Bounds on the charge gap of butalene in the Pariser–Parr–Pople model

The molecule is C₆H₄, with the SMILES C1=CC2=C1C=C2. Its six carbons, numbered in that order, have one π orbital each, and the seven bonds are 1–2–3–4–5–6, 1–4 and 3–6. The Hamiltonian is H = −t Σ hᵢⱼ + U Σ nᵢ↑nᵢ↓ + Σ Vᵢⱼ(nᵢ − 1)(nⱼ − 1), where hᵢⱼ = Σσ (c†ᵢσ cⱼσ + h.c.) hops along a bond. Here t = 2.4 eV and U = 11.26 eV. The geometry is idealized as flat, with bonds of 1.4 Å and regular rings. The last sum has each pair of atoms once. At r Å apart, Vᵢⱼ is Ohno's form U/√(1 + (Ur/14.4)²) rounded to 0.01 eV, which at the shortest distances gives 7.59 eV at 1.40 Å, 6.11 eV at 1.98 Å and 4.68 eV at 2.80 Å.

E(N) is the lowest energy of this finite lattice model with N π electrons and any spin. We bound Δ = E(7) + E(5) − 2E(6), the model's ionization energy less its electron affinity.

Bounds are rounded outwards (lower ones down, upper ones up). Differences and percentages come from the printed numbers.

The Hückel levels are ±5.794, ±2.400 and ±0.994 eV, so six free electrons close a shell below a gap of 1.988 eV. Atom by atom, the frontier orbitals are (0.35, −0.35, −0.50, 0.50, 0.35, −0.35) at −0.994 eV and (0.35, 0.35, −0.50, −0.50, 0.35, 0.35) at 0.994 eV. The interaction alone is least for occupations such as 111110, 111111 and 211111, with 5, 6 and 7 electrons. The graph is bipartite, so particle–hole symmetry gives E(7) = E(5) + 11.26 eV.

energy | N = 5 | N = 6 | N = 7 | second difference
free electrons | −17.382 | −18.376 | −17.382 | 1.988
least interaction energy | 0 | 0 | 11.26 | 11.26
best determinant found (upper bounds) | −13.449 | −12.176 | −2.189 | 8.714
Lanczos vector (upper bounds) | −14.216 | −13.213 | −2.956 | 9.254

The Lanczos vectors have spins 1/2, 0 and 1/2. To prove Δ > 0, lower bounds on E(5) and E(7) must add up to more than 2×(−13.213) = −26.426 eV. For each N we minimize ⟨H⟩ over moments for which ⟨A†B⟩ is a positive semidefinite matrix and ⟨A†(Σnᵢ − N)⟩ = 0, averaging over the four permutations of the atoms that preserve H, and verify the dual solution in interval arithmetic. For N = 5 and 7 every multiplet has a member with total Sᶻ = ½, so that is fixed too. Rung 0 draws A and B from 1, cᵢσ, nᵢ, nᵢ↑nᵢ↓, cᵢ↑cᵢ↓ and the spins Sᵢ, and each later rung adds a family, all together with adjoints, spin-rotated images and i ↔ j.

rung | added | most moments | seconds | E(5) ≥ | E(6) ≥ | E(7) ≥ | Δ ≥ | Δ ≤
0 | – | 72 | 0.3 | −18.557 | −18.377 | −7.297 | 0.572 | 19.582
1 | nᵢ↓cᵢ↑ on the 6 atoms | 100 | 0.4 | −16.970 | −15.810 | −5.710 | 3.746 | 14.448
2 | c†c and cc on all 15 pairs (the D, Q and G conditions) | 340 | 2.4 | −14.363 | −13.388 | −3.103 | 8.960 | 9.604
3 | Sᶻᵢcⱼ↑ + S⁻ᵢcⱼ↓ on the 7 bonds | 412 | 3.0 | −14.363 | −13.383 | −3.103 | 8.960 | 9.594
4 | nᵢcⱼ↑ on the 7 bonds | 539 | 4.4 | −14.345 | −13.360 | −3.085 | 8.996 | 9.548
5 | c†ⱼ↓cᵢ↑cᵢ↓ on the 7 bonds | 703 | 5.2 | −14.326 | −13.330 | −3.066 | 9.034 | 9.488
6 | Sᶻᵢcₖ↑ + S⁻ᵢcₖ↓ on the 6 pairs i, k two bonds apart | 870 | 8.8 | −14.310 | −13.312 | −3.050 | 9.066 | 9.452
7 | the spin-½ parts of c†cc, one factor per atom, on the 10 connected triples | 1661 | 99 | −14.233 | −13.229 | −2.973 | 9.220 | 9.286

Rung 0 is the first to prove Δ > 0. By the last, six electrons are favoured over both 5 and 7 for every chemical potential between −13.213 + 14.233 = 1.020 and −2.973 + 13.213 = 10.240 eV. From rung 1 on, the interaction provably widens the free gap of 1.988 eV. Rung 2 shows that the determinants' 8.714 eV is too low. The last brackets on the three energies are 0.017, 0.016 and 0.017 eV wide, which makes that on Δ 0.066 eV wide, or 0.71% of the trial states' |Δ|.

Rung 7 gives these bounds when it is told less about the sector.

rung 7 with | E(5) ≥ | E(6) ≥ | E(7) ≥ | Δ ≥ | Δ ≤
no condition on Sᶻ | −14.248 | −13.229 | −2.988 | 9.190 | 9.286
only ⟨Σnᵢ⟩ = N | −14.254 | −13.230 | −2.994 | 9.178 | 9.288

These are some of the last rung's uncertified moments, with the symmetry-averaged trial states' in brackets.

moment | N = 5 | N = 6 | N = 7
⟨n₁⟩ | 0.834 (0.835) | 1.000 (1.000) | 1.166 (1.165)
⟨n₃⟩ | 0.832 (0.831) | 1.000 (1.000) | 1.168 (1.169)
Σ⟨nᵢ↑nᵢ↓⟩ | 0.732 (0.741) | 1.100 (1.107) | 1.732 (1.741)

For the plain Hubbard model on the same graph, in units of t, rung 7 gives:

model | E(5) | E(6) | E(7) | Δ ≥ | trial Δ | Δ ≤
Hubbard, U = 1t | [−6.328, −6.326] | [−6.283, −6.281] | [−5.328, −5.326] | 0.906 | 0.910 | 0.914
Hubbard, U = 2t | [−5.581, −5.575] | [−5.163, −5.159] | [−3.581, −3.575] | 1.156 | 1.168 | 1.176
Hubbard, U = 4t | [−4.550, −4.507] | [−3.646, −3.619] | [−0.550, −0.507] | 2.138 | 2.224 | 2.278